Six spin-polarized fermions on Haldane's sphere at 2l = 19 with Gaussian repulsion

N = 6 spin-polarized fermions share the 20 orbitals of one Landau level on a sphere, a finite shell with l = 19/2. That is the value 2l = (7/2) N − 2 of Jain's ν = 2/7 state. With n_m the number of pairs of angular momentum 2l − m (m odd), and Haldane's pseudopotentials V_m as coefficients,
H = 0.128 n₁ + 0.016 n₃ + 0.002 n₅.
These are the rounded values for exp(−r²/2) in the n = 0 Landau level, with r the chord in magnetic lengths ℓ and radius √(19/2). There is no neutralizing background. Bound the ground-state energy E.

Bounds are rounded outwards (lower ones down, upper ones up), and the certificate's constant down. Gaps come from the printed numbers, and the shares of the excess are rounded to sum to 100%.

The 10 numbers n_m ≥ 0 sum to 15. Spread evenly over the pair states they give 0.4202, the mean energy of all 38,760 states. The occupations 10000000111100000001 of the L_z orbitals give E ≤ 0.1584. An unrestricted determinant (90 ms) gives E ≤ 0.0984. The best vector in 1,242 occupation states (50 ms) gives E ≤ 0.0480. Gaps to the best upper bound are given as shares of the 0.3722 gained below that mean.

Minimizing ⟨H⟩ over mean n_m, under conditions that every state obeys, bounds E from below. The rank-k density multipole has the square G_k = 6 + 2 Σ R_k(m) n_m ≥ 0, where the 6j symbol in R_k(m) = 20(−1)^m{19/2 19/2 19−m; 19/2 19/2 k} makes it a polynomial in x = (19 − m)(20 − m)/199.5 − 1: R₁ = x, R₂ = (399 x² + 2 x − 133)/264.
With G₁ alone, the minimum 0.0020 has n₅ = 1 and n₇ = 14, where R₁ ≈ 0.053, −0.218 and G₁ = 0. Dually, with rounded multipliers, every V_m ≥ 0.0016 + 0.0074 R₁, and Σ R_k n_m ≥ −3, so E ≥ 15·0.0016 − 3·0.0074 ≥ 0.0018.
With G₁ and G₂ alone, the minimum 0.0185 has n₅ = 418/45, n₇ ≈ 2.84 and n₁₉ ≈ 2.87, where R₂ ≈ −0.499, −0.434, 1.000 and G₁ = G₂ = 0. Dually, again with rounded multipliers, every V_m ≥ 0.0038 + 0.0085 R₁ + 0.0046 R₂, so E ≥ 15·0.0038 − 3·0.0131 ≥ 0.0177.
With G₁, …, G₈ alone, the minimum 0.0188 has n₅ ≈ 9.43, n₇ ≈ 2.58, n₁₇ ≈ 1.80 and n₁₉ ≈ 1.18, where R₇ ≈ −0.224, 0.307, −0.273, −1.000 and G₁ = G₂ = G₇ = 0.
Each row gives the bound, and the multipole that its minimum violates most, both from unrounded n_m.
conditions | E ≥ | gap | worst multipole | time
G_k, k ≤ 1 | 0.0020 | 12% | G₂ = −7.1 | <1 ms
G_k, k ≤ 2 | 0.0185 | 7.9% | G₁₃ = −5.4 | <1 ms
G_k, k ≤ 3 | 0.0185 | 7.9% | G₁₃ = −5.4 | <1 ms
G_k, k ≤ 4 | 0.0185 | 7.9% | G₁₃ = −5.4 | <1 ms
G_k, k ≤ 5 | 0.0185 | 7.9% | G₁₃ = −5.4 | <1 ms
G_k, k ≤ 6 | 0.0185 | 7.9% | G₁₃ = −5.4 | <1 ms
G_k, k ≤ 8 | 0.0188 | 7.8% | G₁₃ = −0.23 | 1 ms
G_k, k ≤ 10 | 0.0188 | 7.8% | G₁₃ = −0.23 | 2 ms
G_k, k ≤ 12 | 0.0188 | 7.8% | G₁₃ = −0.23 | 2 ms
G_k, k ≤ 16 | 0.0188 | 7.8% | all ≥ 0 | 3 ms
Onsager's choice, subtracting the potential's own multipole expansion, gives −0.6177 (gap 179%).

A rounded certificate for the full linear program subtracts
0.004 G₁ + 0.002 G₂
from H, leaving the constant −0.036000 and pair energies ≥ 0.003478. So E ≥ 15·0.003478 − 0.036000 ≥ 0.0161. The best trial state's excess of 0.0319 over that sits, by unrounded values, in n₃ (80%), G₂ (4%) and n₉ (4%), with the other 12% in smaller terms. The unrounded certificate, which isn't printed, proves the stronger 0.0188.

For cubic O, O†O + OO† has no three-body part, so it constrains the n_m too. Its positivity for O = a†a†a† (T1: 24 blocks up to 3×3, 50 ms) leaves the bound as it is. Adding O = a†a†a (T2: 28 blocks up to 10×10, 0.1 s) gives 0.0409 (gap 1.9%). In all, 0.0409 ≤ E ≤ 0.0480, with the lower bound from the run with T2, whose own certificate isn't printed.

The mean n_m at each optimum, and the structure factor from all the unrounded n_m (uncertified):
m | x | spread evenly | linear program | + T1, T2 | best trial
1 | 0.71 | 2.92 | 0 | 0 | 0.003
3 | 0.36 | 2.61 | 0 | 1.76 | 2.34
5 | 0.05 | 2.29 | 9.44 | 6.42 | 5.05
7 | −0.22 | 1.97 | 2.57 | 2.49 | 2.94
9 | −0.45 | 1.66 | 0 | 0.81 | 1.30
11 | −0.64 | 1.34 | 0 | 0.57 | 0.61
13 | −0.79 | 1.03 | 0 | 0.51 | 0.59
15 | −0.90 | 0.71 | 0 | 1.09 | 0.95
17 | −0.97 | 0.39 | 1.89 | 1.06 | 0.96
19 | −1.00 | 0.08 | 1.11 | 0.29 | 0.26
G_k/6 for k = 1, …, 12, linear program: 0, 0, 0.07, 3.17, 0.46, 0.68, 0.02, 1.97, 1.35, 1.38, 0.33, 0.18.
+ T1, T2: 0.00, 0.11, 0.41, 2.17, 1.00, 0.71, 0.72, 1.21, 1.24, 0.90, 0.57, 0.36.
Best trial: 0.00, 0.12, 0.55, 1.93, 0.95, 0.92, 0.88, 1.07, 1.01, 0.84, 0.63, 0.50.

Adding ⟨H⟩ ≤ 0.048 and extremizing each quantity proves that every ground state has ⟨n₁⟩ ≤ 0.08, 1.53 ≤ ⟨n₃⟩ ≤ 2.48, 8.49 ≤ ⟨G₄⟩ ≤ 14.48 and G₁ ≤ 0.482. As L(L + 1) = 99.75 G₁, its angular momentum is L ≤ 6, out of a possible 42.